Building Bazley's bound for ¹Σg⁺, ³Σu⁺ and ¹Σu⁺ in Li₂He⁶⁺ (line, R = 1 bohr)

Two electrons move in the continuum around fixed nuclei: Li(1), He and Li(2) lie on a line in that order, with spacing R, where R = 1. In atomic units Ĥ = h₁ + h₂ + 1/r₁₂, with h = −∇²/2 − 3/r_Li(1) − 2/r_He − 3/r_Li(2). Energies omit the nuclear repulsion, 2·6/1 + 9/2 = 16.5. The point group is D∞h, of whose rotations about the z axis only multiples of 45° are used to sort the states. In each of the sectors ¹Σg⁺ (totally symmetric), ³Σu⁺ (transforming like z) and ¹Σu⁺, the levels are E₀ ≤ E₁ ≤ …, with each multiplet counted once. Which configurations carry the lower bound on E₀?

Bounds are rounded outwards (lower ones down, upper ones up). Gaps and percentages come from the printed numbers.

The states of h below −1.46 are counted by the eigenvalues above 1 of its Birman–Schwinger kernel. Expanding that in 1950 Sturmians, with a bound on the rest, shows that eigenvalue number 32 is at most 0.972, so there are only 31: 6×σg + 5×σu + 4×πu + 2×πg + 2×δg + δu + φu. Gaussian orbitals |i⟩ approximate those, and πu + 2×σg + πg + 2×σu + δg more, marked °, allow for correlation. Bounds on their residuals prove h ≥ Σ eᵢ|i⟩⟨i| − 1.46(1 − P), where P projects on all 41. These are the main ones used below, with their radius about the centre of charge, their mean inverse distance from each kind of centre (which shows where they sit) and their e:

orbital | √⟨r²⟩ | ⟨1/r_Li(1)⟩ | ⟨1/r_He⟩ | e
1σg | 0.894 | 1.48 | 1.65 | −8.656
1σu | 1.08 | 1.82 | 1.05 | −7.943
2σg | 0.989 | 1.39 | 1.89 | −5.990
3σg | 1.7 | 0.68 | 0.79 | −3.591
2σu | 2.1 | 0.70 | 0.64 | −3.164
5σg | 3.1 | 0.41 | 0.45 | −2.009
4σu | 3.5 | 0.40 | 0.39 | −1.784
7σg° | 2.0 | 1.33 | 1.22 | −0.860
6σu° | 2.3 | 0.89 | 1.00 | −0.692

Without repulsion a configuration has its bare energy, the sum of its e. A state with an electron outside P is only known to lie above −8.656 − 1.46 = −10.116, a ceiling on every bound from these orbitals. Bazley's projection restores part of the repulsion: by Cauchy–Schwarz, 1/r₁₂ is at least the operator that is (Q r₁₂ Q)⁻¹ on a set Q of configurations and 0 elsewhere, so that replacement lowers every level. A bound is set either by an eigenvalue of the matrix inside Q or by something left outside. Q starts from the lowest configuration. Each later step adds the lowest one outside if that holds the bound down, and otherwise the one that gains most at that step. The first few give a certificate: with their bare energies D on a diagonal and a rounded matrix M ≥ Q r₁₂ Q, completing squares in D + M⁻¹ − x leaves as many negative ones as there are eigenvalues below x. That is done with the exact M⁻¹ and shown rounded, without terms under 0.0005, and rounding M and x can leave it a little below the table's row for the same configurations. The conclusions use each table's last row, and not these short certificates.

¹Σg⁺ has 8·9/2 (σg⊗σg) + 7·8/2 (σu⊗σu) + 5·6/2 (πu⊗πu) + 3·4/2 (πg⊗πg) + 3·4/2 (δg⊗δg) + 1·2/2 (δu⊗δu) + 1·2/2 (φu⊗φu) = 93 configurations. From above, 256 correlated Gaussians give −16.2779, which leaves 1.0341 to recover from bare (1σg)².

added to Q | its bare energy | bound set by | E₀ ≥ | recovered
(1σg)² | −8.656 − 8.656 = −17.312 | Q's matrix | −16.430 | 85.3%
(1σu)² | −7.943 − 7.943 = −15.886 | Q's matrix | −16.382 | 89.9%
1σg 2σg | −8.656 − 5.990 = −14.646 | Q's matrix | −16.369 | 91.2%
1σg 3σg | −8.656 − 3.591 = −12.247 | Q's matrix | −16.357 | 92.4%
(2σg)² | −5.990 − 5.990 = −11.980 | Q's matrix | −16.347 | 93.3%
1σg 7σg° | −8.656 − 0.860 = −9.516 | Q's matrix | −16.342 | 93.8%
1σg 5σg | −8.656 − 2.009 = −10.665 | Q's matrix | −16.337 | 94.3%
all 93 |  | Q's matrix | −16.313 | 96.6%

For the first three, with x = −16.369:

rows of M | rows of M⁻¹, to four decimals | diagonal of D + M⁻¹ − x
1.133  −0.440  0.224 | 1.0179  0.3106  −0.0743 | 0.0749
−0.440  1.330  −0.468 | 0.3106  0.9774  0.3488 | 1.4604
0.224  −0.468  1.112 | −0.0743  0.3488  1.0610 | 2.7840

The quadratic form is about 2.784(v₃ − 0.027v₁ + 0.125v₂)² + 1.417(v₂ + 0.226v₁)² + 0.0007v₁². Outside Q nothing is below 1σg 3σg at −12.247, so E₀ ≥ −16.369.

³Σu⁺ has 8·7 (σg⊗σu) + 5·3 (πu⊗πg) + 3·1 (δg⊗δu) = 74 configurations. From above, 256 correlated Gaussians give −15.9511, which leaves 0.6479 to recover from bare 1σg 1σu.

added to Q | its bare energy | bound set by | E₀ ≥ | recovered
1σg 1σu | −8.656 − 7.943 = −16.599 | Q's matrix | −16.008 | 91.2%
1σu 2σg | −7.943 − 5.990 = −13.933 | Q's matrix | −15.975 | 96.3%
1σg 2σu | −8.656 − 3.164 = −11.820 | Q's matrix | −15.971 | 96.9%
2σg 2σu | −5.990 − 3.164 = −9.154 | Q's matrix | −15.970 | 97.1%
1σu 3σg | −7.943 − 3.591 = −11.534 | Q's matrix | −15.969 | 97.2%
1σg 6σu° | −8.656 − 0.692 = −9.348 | Q's matrix | −15.967 | 97.5%
1σg 4σu | −8.656 − 1.784 = −10.440 | Q's matrix | −15.966 | 97.7%
all 74 |  | Q's matrix | −15.958 | 98.9%

For the first three, with x = −15.972:

rows of M | rows of M⁻¹, to four decimals | diagonal of D + M⁻¹ − x
1.693  −0.433  −0.168 | 0.6390  0.1734  0.0405 | 0.0120
−0.433  1.564  0.135 | 0.1734  0.6901  −0.0309 | 2.7291
−0.168  0.135  2.073 | 0.0405  −0.0309  0.4877 | 4.6397

The quadratic form is about 4.640(v₃ + 0.009v₁ − 0.007v₂)² + 2.729(v₂ + 0.064v₁)² + 0.0006v₁². Outside Q nothing is below 1σu 3σg at −11.534, so E₀ ≥ −15.972, against the table's −15.971.

¹Σu⁺ has 8·7 (σg⊗σu) + 5·3 (πu⊗πg) + 3·1 (δg⊗δu) = 74 configurations. From above, 256 correlated Gaussians give −15.0823, which leaves 1.5167 to recover from bare 1σg 1σu.

added to Q | its bare energy | bound set by | E₀ ≥ | recovered
1σg 1σu | −8.656 − 7.943 = −16.599 | Q's matrix | −15.368 | 81.2%
1σu 2σg | −7.943 − 5.990 = −13.933 | Q's matrix | −15.321 | 84.3%
1σg 2σu | −8.656 − 3.164 = −11.820 | Q's matrix | −15.304 | 85.4%
1σu 3σg | −7.943 − 3.591 = −11.534 | Q's matrix | −15.288 | 86.4%
1σg 6σu° | −8.656 − 0.692 = −9.348 | Q's matrix | −15.281 | 86.9%
1σg 4σu | −8.656 − 1.784 = −10.440 | Q's matrix | −15.271 | 87.6%
1σu 7σg° | −7.943 − 0.860 = −8.803 | Q's matrix | −15.263 | 88.1%
all 74 |  | Q's matrix | −15.183 | 93.4%

For the first three, with x = −15.308:

rows of M | rows of M⁻¹, to four decimals | diagonal of D + M⁻¹ − x
0.814  −0.230  0.180 | 1.3264  0.2752  −0.0909 | 0.0354
−0.230  1.046  −0.189 | 0.2752  1.0293  0.0706 | 2.4043
0.180  −0.189  2.054 | −0.0909  0.0706  0.5013 | 3.9893

The quadratic form is about 3.989(v₃ − 0.023v₁ + 0.018v₂)² + 2.403(v₂ + 0.115v₁)² + 0.0014v₁². Outside Q nothing is below 1σu 3σg at −11.534, so E₀ ≥ −15.308, against the table's −15.304.

Taking out of the full Q every configuration with an orbital of one symmetry lowers the bounds by:

orbitals | ¹Σg⁺ | ³Σu⁺ | ¹Σu⁺
σg | 0.999 (to bare (1σg)²) | 0.641 (to bare 1σg 1σu) | 1.416 (to bare 1σg 1σu)
σu | 0.052 | 0.641 (to bare 1σg 1σu) | 1.416 (to bare 1σg 1σu)
πu | 0.009 | 0.002 | 0.022
πg | 0.002 | 0.002 | 0.022
δg | 0.001 | under 0.001 | under 0.001
δu | under 0.001 | under 0.001 | under 0.001
φu | under 0.001 | unused | unused

The full bounds took 29 s. In the vector that attains each (uncertified), the slack comes from the projected repulsion and from replacing h by e. Those two parts reach from the unrounded bound up to that vector's own true energy, and so need not add up to the gap to the Gaussians' upper bound. That gap is also given relative to the ionization energy (the ion's ground energy, from a separate trial function, less this level's upper bound: −8.655 + 16.277 = 7.622 for ¹Σg⁺, −8.655 + 15.951 = 7.296 for ³Σu⁺, −8.655 + 15.082 = 6.427 for ¹Σu⁺).

sector | leading weights | true − projected repulsion | ⟨h₁ + h₂⟩ − bare | gap
¹Σg⁺ | (1σg)² 0.921, (1σu)² 0.072, 1σg 2σg 0.0047 | 0.9107 − 0.8725 = 0.0382 | 0.0034 | 0.0351 (0.46%)
³Σu⁺ | 1σg 1σu 0.994, 1σu 2σg 0.0050, 1σg 2σu 0.00013 | 0.6299 − 0.6260 = 0.0039 | 0.0031 | 0.0069 (0.095%)
¹Σu⁺ | 1σg 1σu 0.974, 1σu 2σg 0.020, 1σg 2σu 0.0022 | 1.4415 − 1.3301 = 0.1114 | 0.0054 | 0.1007 (1.6%)